Moment hierarchy for the spin-1/2 Heisenberg model on a bond-depleted simple cubic lattice, J = (1, 0.4, 0.5)

Spins 1/2 sit on an infinite simple cubic lattice with 1/3 of its bonds removed. Its 3D cell has two sites (A, B), and A(1,0,0) is A shifted by (1,0,0) cells. Each cell's four bonds form three symmetry classes:
class 1, J₁ = 1: A–A(1,0,0) (making chains)
class 2, J₂ = 0.4: A–B(0,1,0), A–B(0,0,1) (making chains)
class 3, J₃ = 0.5: A–B (making dimers)
H = Σ J Sᵢ·Sⱼ counts each bond once, with ħ = 1. Bound the ground-state energy per site, e.

Bounds and proved ranges are rounded outwards (lower ends down, upper ends up), and a tiny safety margin can shift even round values. Gaps and percentages come from the printed numbers.

Let c₁, c₂, c₃ be the means of ⟨S·S⟩ over each class. Then e = 0.5 c₁ + 0.4 c₂ + 0.25 c₃. Squares give a first bound. Their four-spin terms cancel by S×S = iS, and an unbonded pair is given its extreme S·S.
Let S be A's spin, and L₁ the sum over A(1,0,0), A(−1,0,0), L₂ the sum over B(0,1,0), B(0,0,1) and L₃ the spin of B. For U = −3.19 S − 0.5 L₁ − 0.38 L₂ − 0.5 L₃ + iS×(L₁ + 0.77 L₂ + L₃) and V = 1.6 + S·(L₁ + 0.77 L₂ + L₃),
  0 ≤ U†·U + V² = 10.192075 + 10.77 S·L₁ + 8.6229 S·L₂ + 10.77 S·L₃ + L₁² + 1.535 L₁·L₂ + 2L₁·L₃ + 0.589075 L₂² + 1.535 L₂·L₃ + L₃².
On average S·L₁ = 2c₁, S·L₂ = 2c₂, S·L₃ = c₃, L₁² ≤ 2, L₁·L₂ ≤ 1, L₁·L₃ ≤ 0.5, L₂² ≤ 2, L₂·L₃ ≤ 0.5 and L₃² = 0.75, so 21.54 c₁ + 17.2458 c₂ + 10.77 c₃ ≥ −17.422725.
Multiplying by 0.02321 gives e ≥ −0.40439 + R, with the remainder R = 0.00006 c₁ − 0.00028 c₂ + 0.00003 c₃ (rounded away from zero). Since c₁ ≥ −3/4, c₂ ≤ 1/4 and c₃ ≥ −3/4, R ≥ −0.00014. So e ≥ −0.4046.

Any state bounds e from above. These repeat a unit along the given cell vectors, perhaps with commuting or disjoint gates on top, so that interval arithmetic can evaluate them on the infinite lattice.
optimized unit | repeated by | e ≤
four unentangled spins | (2,0,0) (0,1,0) (0,0,1) | −0.2875 + 10⁻⁶
four spins with 8 commuting gates exp(−iθSᶻSᶻ), one a bond, in local axes | (2,0,0) (0,1,0) (0,0,1) | −0.3648
one 16-site cluster | (2,1,1) (2,−1,−1) (0,1,−1) | −0.3461
one 16-site cluster joined by four 4-site gates | (2,0,0) (0,2,0) (0,0,2) | −0.3656

The matrix ⟨P†Q⟩ over any list of operators is positive semidefinite in every state. A ground state averaged over symmetries keeps its energy, so entries can be equated under translations and 4 point operations, and many vanish or coincide by spin symmetries and time reversal. Optimizing over the remaining entries, or moments, is a semidefinite program, whose dual certificate is verified in interval arithmetic. Lists are centred on A and B, with 1 included, and reach is the sum of an operator's sites' distances from the centre, in bonds. For example, with A, A(1,0,0), B(0,1,0) as sites 0 to 2, the matrix's real part, summed over components, includes
P \ Q | S₀ | S₁ | S₂ | iS₀×S₁ | iS₀×S₂
S₀ | 3/4 | c₁ | c₂ | −c₁ | −c₂
S₁ | c₁ | 3/4 | ⟨S₁·S₂⟩ | c₁ | 0
S₂ | c₂ | ⟨S₁·S₂⟩ | 3/4 | 0 | c₂
iS₀×S₁ | −c₁ | c₁ | 0 | 3/8 − (1/2)c₁ | (1/2)⟨S₁·S₂⟩
iS₀×S₂ | −c₂ | 0 | c₂ | (1/2)⟨S₁·S₂⟩ | 3/8 − (1/2)c₂

rung | operators added (how many at each centre) | moments | e ≥ | relative gap to −0.3656 | uncertified c₁, c₂, c₃ | seconds
1 | Sᵢ to reach 1 (6+4) | 10 | −0.8626 | 136% | −0.75, −0.75, −0.75 | <0.1
2 | Sᵢ to reach 3 (49+45) | 112 | −0.8626 | 136% | −0.75, −0.75, −0.75 | <0.1
3 | Sᵢ·Sⱼ on bonds to reach 3 (19+15) | 168 | −0.5592 | 53% | −0.50, −0.48, −0.48 | <0.1
4 | Sᵢ×Sⱼ on bonds to reach 3 (19+15) | 280 | −0.4011 | 9.7% | −0.38, −0.31, −0.34 | 0.1
5 | rank-2 SᵢSⱼ on bonds to reach 3 (19+15) | 280 | −0.4011 | 9.7% | −0.38, −0.31, −0.34 | 0.1
6 | products of spins two steps apart to reach 2 (72+45) | 680 | −0.3866 | 5.7% | −0.36, −0.30, −0.34 | 0.6
7 | three-spin products to reach 3 (96+60) | 1183 | −0.3850 | 5.3% | −0.36, −0.30, −0.34 | 2
8 | Sᵢ to reach 5 (176+172); Sᵢ×Sⱼ on bonds to reach 5 (63+51) | 4165 | −0.3821 | 4.5% | −0.36, −0.29, −0.34 | 35
Rank 2 is the symmetric traceless part of the tensor product, and pairs two steps apart get all three products. Three-spin products live on connected triples, as Sᵢ(Sⱼ·Sₖ) and Sᵢ·(Sⱼ×Sₖ). The levels of a three-arm star require 2c₁ + c₃ ≥ −1.25, but rungs 1, 2 and 3 have −2.25, −2.25 and −1.48. Rung 4 has −1.10.

Starting from rung 7's −0.3850, each group of operators is either dropped or extended by one shell, and the extensions' gains were used to choose rung 8:
operators | e ≥ if dropped | next reach (how many) | moments | e ≥ if extended
Sᵢ | −0.3891 | 4 (99+95) | 2084 | −0.3834
Sᵢ·Sⱼ on bonds | −0.3850 | 5 (63+51) | 1590 | −0.3850
Sᵢ×Sⱼ on bonds | −0.3876 | 5 (63+51) | 1984 | −0.3834
rank-2 SᵢSⱼ on bonds | −0.3850 | 5 (63+51) | 2391 | −0.3850
products of spins two steps apart | −0.3876 | not run | – | –
three-spin products | −0.3866 | not run | – | –
Dropping Sᵢ costs most, 0.0041 or 21% of that rung's gap. Adding Sᵢ·Sⱼ on bonds gained 0.3034 at first, but none of that is lost by dropping them now.

Rung 8 raises the −0.4046 worked out above to −0.3821, with a separate certificate that isn't printed. So −0.3821 ≤ e ≤ −0.3656, which is 0.0781 to 0.0946 below the unentangled state's −0.2875. Quantum Monte Carlo on 1280 sites at temperature 1/40 gives an uncertified −0.3723 ± 0.0001, 59% of the way from the lower bound to the upper. Minimizing and maximizing a mean under rung 7 and e ≤ −0.3656 bounds it too.
symmetry-averaged mean | rung 8, uncertified | best trial state | proved range
c₁ | −0.361 | −0.357 | −0.426 to −0.257
c₂ | −0.294 | −0.264 | −0.386 to −0.183
c₃ | −0.336 | −0.326 | −0.496 to −0.174
S·S on A–A(0,1,0) (2 steps) | 0.170 | not run | 0.016 to 0.240
S·S on A–B(1,0,0) (2 steps) | 0.216 | not run | 0.110 to 0.248
S·S on A–B(0,1,1) (3 steps) | −0.199 | not run | −0.371 to 0.135
S·S on A–A(1,1,0) (3 steps) | −0.165 | not run | not run
S·S on A–B(1,1,1) (4 steps) | 0.199 | not run | not run

At other values of J₃, rung 7 and a state with commuting gates, its repeating unit and angles chosen afresh for each row, give these bounds, beside the rung's uncertified means:
J₃ | e ≥ | e ≤ | relative gap | c₁ | c₂ | c₃ | S·S on A–A(0,1,0)
−0.1 | −0.3310 | −0.3114 | 6.3% | −0.38 | −0.33 | 0.18 | −0.14
0.1 | −0.3309 | −0.3119 | 6.1% | −0.38 | −0.33 | −0.19 | 0.14
0.3 | −0.3542 | −0.3358 | 5.5% | −0.37 | −0.32 | −0.27 | 0.17
0.7 | −0.4224 | −0.3989 | 5.9% | −0.34 | −0.28 | −0.40 | 0.18
0.9 | −0.4657 | −0.4382 | 6.3% | −0.31 | −0.25 | −0.46 | 0.17
1.3 | −0.5687 | −0.5329 | 6.7% | −0.25 | −0.19 | −0.57 | 0.14